A band-filling lower bound for the Kondo lattice model on the breathing kagome lattice at n = 2/3

Spin-½ electrons move on an infinite two-dimensional lattice with sites A, B and C in each cell. Each site i also has a localized spin ½, labelled i′. Each cell's bonds, with the far end's cell offset in brackets, are of two types:
  α (up triangles): A–B, A–C, B–C, with t = 1
  β (down triangles): B–A(1,0), C–A(0,1), B–C(1,−1), with t = 0.3
Each site has four bonds.

  H = −Σ_bonds t T_ij + Σ_sites J_K S_i·S_i′,

with T_ij = Σ_σ (c†_iσ c_jσ + h.c.), n_i = n_i↑ + n_i↓ and S_i the spin at i. Here J_K = 2. There are n = 2/3 electrons per site, or 2 per cell, and e is the ground-state energy per site. How well does Pauli's principle for composite fermions bound e?

Bounds are rounded outwards (lower ones down, upper ones up). Gaps and percentages come from the printed numbers.

All sites are equivalent, so a ground state averaged over lattice symmetries and spin rotations has ⟨n_iσ⟩ = 1/3. Let F_i = (S_i′·σ)c_i, with σ the Pauli matrices, and y = S_i·S_i′. Summed over spin, c†F = 2y and F†F = (3/4)n_i − 2y. The mean anticommutators are 1 for c and 3/4 − 2⟨y⟩ for F, with no cross term, and ⟨y⟩ ≥ −1/2 makes the latter at most 7/4. For any μ and λ, H − (μ − 3λ/4)N is a quadratic form in (c, F), and each level ε of the hopping matrix gives it the block [[ε − μ, 0.5 + λ/2], [0.5 + λ/2, λ]]. Since 0 ≤ A†A ≤ {A, A†} for any sum A of these operators, the matching block of occupations lies between 0 and diag(1, 7/4). Its least energy f is the sum of the negative eigenvalues of that diagonal matrix times the form's block. They solve E² − τE + D = 0, with τ the product's trace and D its determinant. With both spins,
  e ≥ (2/3)μ − 0.5λ + 2 avg f(ε),
where avg is the mean over the levels.

At wave vector k the levels solve ε³ − (3.27 + 0.6 cos k₁ + 0.6 cos k₂ + 0.6 cos(k₁ − k₂))ε + 2.054 + 0.78 cos k₁ + 0.78 cos k₂ + 0.78 cos(k₁ − k₂) = 0. Let w sum the products of t over the walks of j steps from A to each site. By j:
    1: 1 on B, C; 0.3 on B(−1,0), C(0,−1). Σw² = 2.18.
    2: 2.18 on A; 1 on B, C; 0.3 on A(−1,0), C(−1,0), B(−1,1), A(0,−1), B(0,−1), A(0,1), C(1,−1), A(1,0); 0.09 on B(−1,0), C(0,−1). Σw² = 7.4886.
    3: 3.36 on B, C; 2.054 on A; 1.281 on B(−1,0), C(0,−1); 0.39 on 10 sites; 0.3 on 6 sites; 0.09 on 6 sites. Σw² = 32.189638.
    4: 7.4886 on A; 5.648 on B, C; 1.815 on 4 sites; 1.7805 on B(−1,0), C(0,−1); 1.725 on 4 sites; 0.834 on A(−1,1), A(1,−1); 0.78 on 4 sites; 0.69 on C(0,1), B(1,0); 0.234 on 4 sites; 0.18 on A(−1,−1), A(1,1); 0.144 on B(−2,0), C(0,−2); 0.09 on 16 sites. Σw² ≈ 156.53.
    5: 14.1986 on B, C; 12.3643 on A; 6.32073 on B(−1,0), C(0,−1); 3.8259 on 4 sites; 3.7089 on 4 sites; 3.2097 on A(−1,1), A(1,−1); 2.703 on 4 sites; 2.559 on C(0,1), B(1,0); 0.9747 on 4 sites; 0.7677 on B(−2,0), C(0,−2); 0.468 on A(−1,−1), A(1,1); 0.351 on 4 sites; 0.324 on 4 sites; 0.261 on 4 sites; 0.234 on 4 sites; 0.18 on 4 sites; 0.117 on A(−2,2), A(2,−2); 0.09 on 6 sites; 0.054 on 4 sites; 0.027 on 6 sites. Σw² ≈ 819.52.
The moment M_j = avg ε^j is (−1)^j w at the start, and M_2j = Σw². These and longer walks give M_1 = 0, M_2 = 2.18, M_3 = −2.054, M_4 = 7.4886, M_5 = −12.3643, M_6 = 32.189638, M_7 ≈ −65.531 and M_8 ≈ 156.53. Numbers marked ≈ are rounded from exact fractions, which the later steps use.

A site's |t| add up to 2.6, so x = ε/2.6 lies in [−1, 1], and any polynomial p(x) ≤ f there gives a bound. It suffices that p ≤ 0, p ≤ τ and p² − τp + D ≥ 0, which exact root isolation confirms. The mean of x^j is M_j/2.6^j, shown rounded where it is long.
  μ = −1, λ = 0.2: τ = ε + 1.35, D = 0.35ε − 0.28, p = −0.889x² + 0.839x − 0.199, and −23/30 + 2(−0.199 − 0.889 × 109/338) gives e ≥ −1.7381.
  μ = −0.9, λ = 0.2: τ = ε + 1.25, D = 0.35ε − 0.315, p = 0.096x⁴ − 0.043x³ − 0.972x² + 0.922x − 0.22, and −0.7 + 2(−0.22 − 0.972 × 109/338 − 0.043 × (−79/676) + 0.096 × 0.16387) gives e ≥ −1.7254.
For the last, with each entry rounded from its exact value:
ε | τ | D | roots | f | p
−2.6 | −1.350 | −1.225 | −1.971, 0.621 | −1.971 | −1.975
−1.95 | −0.700 | −0.998 | −1.408, 0.708 | −1.408 | −1.410
−1.3 | −0.050 | −0.770 | −0.903, 0.853 | −0.903 | −0.913
−0.65 | 0.600 | −0.543 | −0.495, 1.095 | −0.495 | −0.510
0 | 1.250 | −0.315 | −0.215, 1.465 | −0.215 | −0.220
0.65 | 1.900 | −0.088 | −0.045, 1.945 | −0.045 | −0.051
1.3 | 2.550 | 0.140 | 0.056, 2.494 | 0 | −0.001
1.95 | 3.200 | 0.368 | 0.119, 3.081 | 0 | −0.063
2.6 | 3.850 | 0.595 | 0.161, 3.689 | 0 | −0.217

Upper bounds come from trial states. Uncorrelated sites, filled at random so as to minimize just the on-site terms, have energy −1. A Fermi sea among frozen local spins (hardly any net spin) gives e ≤ −1.4154. Separate strips holding 5/6 of the bonds, in matrix-product states of bond dimension 120, give e ≤ −1.5972. A gap is the distance from a lower bound to −1.5972, relative to the energy −1 + 1.5972 = 0.5972 gained over the uncorrelated sites.

Higher degrees use longer walks:
highest degree allowed | μ | λ | lower bound | gap | seconds
2 | −1 | 0.2 | −1.7381 | 24% | 0.2
4 | −0.9 | 0.2 | −1.7254 | 21% | 0.1
6 | −0.9 | 0.2 | −1.7254 | 21% | 0.1
8 | −0.92 | 0.16 | −1.7143 | 20% | 0.2
12 | −0.92 | 0.16 | −1.7143 | 20% | 0.3
16 | −0.91 | 0.15 | −1.7143 | 20% | 0.7
24 | −0.91 | 0.15 | −1.7139 | 20% | 2

Bounding the two parts of H separately gives −1.3620 for the free band (at degree 24) and −1 for the on-site term, or −2.3620 together, a gap of 128%. The table's last row closes 85% of that. With λ = 0, which leaves out the identity for F†F, degree 24 gives −1.8467 in place of −1.7139.

Anderson's bound instead spreads one cell of H − μN over equivalent terms of an operator h on the sites A00 B00 C00 A01, numbered from 1, and takes its lowest level over all particle numbers. Sites are named by position, so B10 is site B of cell (1,0). The best weights, at μ = −1.23, round to
  h = −0.33 T_12 − 2.67(T_13 + T_23)/2 − 0.9 T_34 + 2.18(S_1·S_1′ + S_2·S_2′)/2 + 3.67 S_3·S_3′ + 0.15 S_4·S_4′ + 1.34(n_1 + n_2)/2 + 2.26 n_3 + 0.09 n_4.
With 0, 1, 2, … electrons the lowest levels are about 0.00, −2.27, −2.723, −2.726, −2.66, −2.15, −0.44, 1.57, 7.38. The proved minimum gives e ≥ [−2.7264 − 1.23 × 2]/3 = −1.7288. A separate certificate, not shown, has less rounded coefficients, and its own minimum over all particle numbers gives −1.7279.
Below, n varies, and new upper bounds are from mean-field states or uncorrelated sites.
n | separate parts | degree 24 | cluster | upper bound
1/4 | −0.9579 | −0.8678 | −0.8996 | −0.6633
1/2 | −1.8181 | −1.4546 | −1.4699 | −1.1445
2/3 | −2.3620 | −1.7139 | −1.7279 | −1.5972
3/4 | −2.4511 | −1.8019 | −1.8179 | −1.4020
1 | −2.6858 | −1.9838 | −1.9295 | −1.5000
The cluster beats the degree-24 bound at n = 1.

Result: −1.7139 ≤ e ≤ −1.5972, a gap of 20%. The lower bound comes from band filling at degree 24, by a separate certificate that is not shown. The best mean-field energy found, −1.4154, is too high by 0.1818 to 0.2985.